Particular solutions in a notched octagon

The vertices are A(0, 0), B(5, 0), C(5, 3), D(6, 1), E(7, 3), F(6, 4), G(4, 5) and H(2, 5), anticlockwise. Enclose the lowest eigenvalues of the continuum −∇² with hard walls.

Bounds are rounded outwards (lower ones down, upper ones up), and the relative error ε is rounded up.

In polar coordinates about a corner, with θ = 0 on the next side and continuous across the polygon, write [ν] = J_ν(1.01r) sin νθ. If ν is a multiple of 180°/angle, this vanishes on both adjacent sides. The sum u of the terms below solves −∇²u = 1.01²u exactly, and is fitted to be small on the walls. Every fit starts from an accurate finite-element estimate of the level.

corner | angle | terms | r, θ at (3, 2.5) | value there
A | 68.20° | −0.6[2.639] | 3.905, 39.8° | −0.2594
B | 90° | −0.06[2] | 3.202, 38.7° | −0.0282
C | 333.43° | 0.52[0.540] − 1.04[1.080] + 1.09[1.620] + 0.12[2.159] − 1.17[2.699] + 0.42[3.239] | 2.062, 257.5° | 1.3147
D | 53.13° | 0.23[3.388] | 3.354, 90.0° | −0.0560
E | 108.43° | −0.5[1.660] + 1.67[3.320] | 4.031, 52.1° | −0.0332
F | 161.57° | −0.9[1.114] − 1.22[2.228] − 1.64[3.342] | 3.354, 53.1° | −0.7140
G | 153.43° | 0.49[1.173] − 1.26[2.346] | 2.693, 68.2° | 0.0579
H | 111.80° | 1.25[1.610] + 0.86[3.220] | 2.693, 43.6° | 0.7205

side | u at its midpoint, corner by corner | proved bound on its size along the side
AB | −0.480 + 0.079 − 0.472 + 0.858 − 0.176 + 0.202 = 0.011 | 0.028
BC | −0.086 − 0.003 − 0.448 + 0.080 + 0.602 − 0.138 = 0.007 | 0.025
CD | −0.0038 + 0.0105 − 0.2659 − 0.1353 + 0.6750 − 0.2826 = −0.0021 | 0.014
DE | 0.1014 + 0.0259 + 0.0037 − 0.0867 + 0.4623 − 0.5112 = −0.0046 | 0.0097
EF | 0.172 + 0.017 + 0.023 + 0.029 + 0.117 − 0.340 = 0.018 | 0.026
FG | 0.126 − 0.250 + 0.046 + 0.064 + 0.037 = 0.023 | 0.029
GH | −0.004 + 0.004 − 0.096 − 0.053 + 0.600 − 0.428 = 0.023 | 0.027
HA | −0.007 + 0.529 − 0.032 + 0.242 − 0.192 − 0.531 = 0.009 | 0.021

On the disc of radius 1.85 about (3, 2.5), the angular mean of u is 1.002 J₀(1.01r), whose square integrates to 1.002²π×1.85²(J₀² + J₁²), with J₀ = 0.300 and J₁ = 0.582 at the rim. So ‖u‖ ≥ 2.15. Then ε = (wall maximum)√area/‖u‖ ≤ 0.029√23.5/2.15 ≤ 0.066, and Moler–Payne puts a level between 1.01²/(1 ± ε), in [0.95, 1.10]. It is λ₁, since finite elements prove λ₂ ≥ 2.12. Longer sums, with the wavenumber refitted, give:

terms | relative error ε | lower | upper | time
24 | 0.0068 | 1.015 | 1.030 | 0.4 s
32 | 0.0016 | 1.0208 | 1.0242 | 0.5 s
40 | 0.00015 | 1.02233 | 1.02265 | 0.6 s
48 | 2.2×10⁻⁵ | 1.022469 | 1.022515 | 0.7 s

With one corner left out and all 40 terms placed at the others, ε is 0.99 without C (ν = 0.540), 0.020 without G (ν = 1.173), 0.012 without H (ν = 1.610), 0.0030 without F (ν = 1.114), 0.00096 without A (ν = 2.639), 0.00034 without E (ν = 1.660), 0.00022 without B (ν = 2) and 0.00014 without D (ν = 3.388).

Higher levels are enclosed in the same way, and numbered by finite-element bounds on their neighbours.

level | the one before ≤ | the next ≥ | ε, 48 terms | enclosure
2 | 1.03 | 2.83 | 8.5×10⁻⁵ | 2.14778 to 2.14815
3 | 2.15 | 3.62 | 0.00051 | 2.8724 to 2.8755
4 | 2.88 | 4.30 | 0.00099 | 3.7026 to 3.7101